Enclosing the natural occupation numbers of krypton difluoride

Krypton difluoride, KrF₂, is linear, in the order F–Kr–F along z. It has F–Kr = 1.91 Å. Ĥ is the Coulomb Hamiltonian of 10 electrons (44 more are frozen) in 10 orbitals: 2πg⁴ 4πu⁴ 8σg² of Hartree–Fock (RHF) in cc-pVDZ, and the span of their 5 most occupied MP2 natural virtuals. Its rounded integrals define a finite-basis problem, not the continuum one. Energies are in mEh, with totals counted from E(RHF) = −2950.573 Eh. The Fock levels are 2πg −632 (100% on F), 4πu −571 (60% on F), 8σg −515 (97% on F), 6σu 96, 3πg 1189 and 5πu 1432. Percentages are uncertified weights of orbitals on sets of like atoms and, below, of vectors in excitations i → a of the RHF determinant (only the largest are listed).

ψ is the lowest of 2584 ¹Ag states (in D₂h), and n₁ ≥ … ≥ n₁₀ are the eigenvalues of its spin-summed one-electron density matrix. Given sharp floors L under its energy and β under the next level, bound them from the energies E and occupations of trial states φ: Ritz vectors in the Hartree–Fock determinant's Krylov spaces. Bounds are rounded outwards. Widths are taken from the printed bounds; other table entries, intermediate steps and diagnostics use unrounded values.

As an exception, sums of occupations come from their rounded bounds. The margin (±) from Weyl's inequality is rounded up.

The second ¹Ag level (71% 4πu² → 6σu²), rounded down, is β = 430. A verified Cholesky factorization of Ĥ − β plus a rank-one term proves that only ψ lies below it (this step needs the whole matrix, and is not timed below). A converged Temple bound gives L ≈ −116.3202. By Eckart, the angle between φ and ψ has sin²θ ≤ (E − L)/(β − L). Half of any orbital's occupation is a probability, sin²α, and no measurement separates two states by more than their angle, so α moves by at most θ. By min–max this holds for each n_k.

Krylov 4 lies 3.6680 above L, so θ ≤ arcsin √(3.6680/546.320) ≈ 0.08204. Its n₆ = 0.0530 has α = 0.1635, so ψ's lies between 2 sin²(0.1635 − θ) and 2 sin²(0.1635 + θ), in [0.013, 0.119]. Its n₅ = 1.9480 has α = 1.4088, so ψ's lies between 2 sin²(1.4088 − θ) and 2 sin²(1.4088 + θ), in [1.883, 1.988]. Weyl's inequality with the trace distance gives only n₆ = 0.0530 ± 0.164, which does not even prove it positive. The last column divides by the uncertified true n₆ = 0.0791.
φ | dimension | ms to find φ | E − L | θ ≤ | true θ (uncertified) | n₅ of φ | of ψ | n₆ of φ | of ψ | width/n₆
RHF | 1 | <0.1 | 116 | 0.480 | 0.24 | 2 | [1.574, 2] | 0 | [0, 0.426] | 5.4
Krylov 2 | 2 | 7 | 19.1 | 0.188 | 0.13 | 1.9837 | [1.849, 2] | 0.0164 | [0, 0.152] | 1.9
Krylov 4 | 4 | 15 | 3.67 | 0.0821 | 0.057 | 1.9480 | [1.883, 1.988] | 0.0530 | [0.013, 0.119] | 1.3
Krylov 6 | 6 | 21 | 0.466 | 0.0292 | 0.016 | 1.9266 | [1.903, 1.948] | 0.0750 | [0.054, 0.099] | 0.57
Krylov 8 | 8 | 28 | 0.0325 | 0.00771 | 0.0046 | 1.9229 | [1.916, 1.929] | 0.0786 | [0.072, 0.085] | 0.16
Krylov 12 | 12 | 42 | 0.00108 | 0.00141 | 0.00091 | 1.9223 | [1.9212, 1.9234] | 0.0791 | [0.0779, 0.0802] | 0.029
Krylov 16 | 16 | 57 | 4.27×10⁻⁵ | 0.000280 | 0.00023 | 1.9222 | [1.92202, 1.92246] | 0.0791 | [0.07886, 0.07931] | 0.0057

With Krylov 16's θ ≤ 0.000280:
occupation | φ's natural orbital | in φ | α | in ψ
n₁, n₂ | 100% 4πu | 1.99022 | 1.50081 | [1.99014, 1.99030]
n₃, n₄ | 100% 2πg | 1.98950 | 1.49829 | [1.98942, 1.98959]
n₅ | 100% 8σg | 1.92224 | 1.37232 | [1.92202, 1.92246]
n₆ | 100% 6σu | 0.07908 | 0.20019 | [0.07886, 0.07931]
n₇, n₈ | 100% 3πg | 0.01086 | 0.07377 | [0.01078, 0.01095]
n₉, n₁₀ | 100% 5πu | 0.00875 | 0.06618 | [0.00867, 0.00882]

The weak occupations, from n₆ on, add up to [0.1177, 0.1189], while 10 less the others gives [0.1177, 0.1189]. Between 0.02 and 1.98, a common rule for choosing active orbitals, lie n₅ to n₆, and provably no others. Lowering L by 0.1 would widen n₆ to [0.068, 0.090], by 1 to [0.049, 0.116] and by 10 to [0.008, 0.216].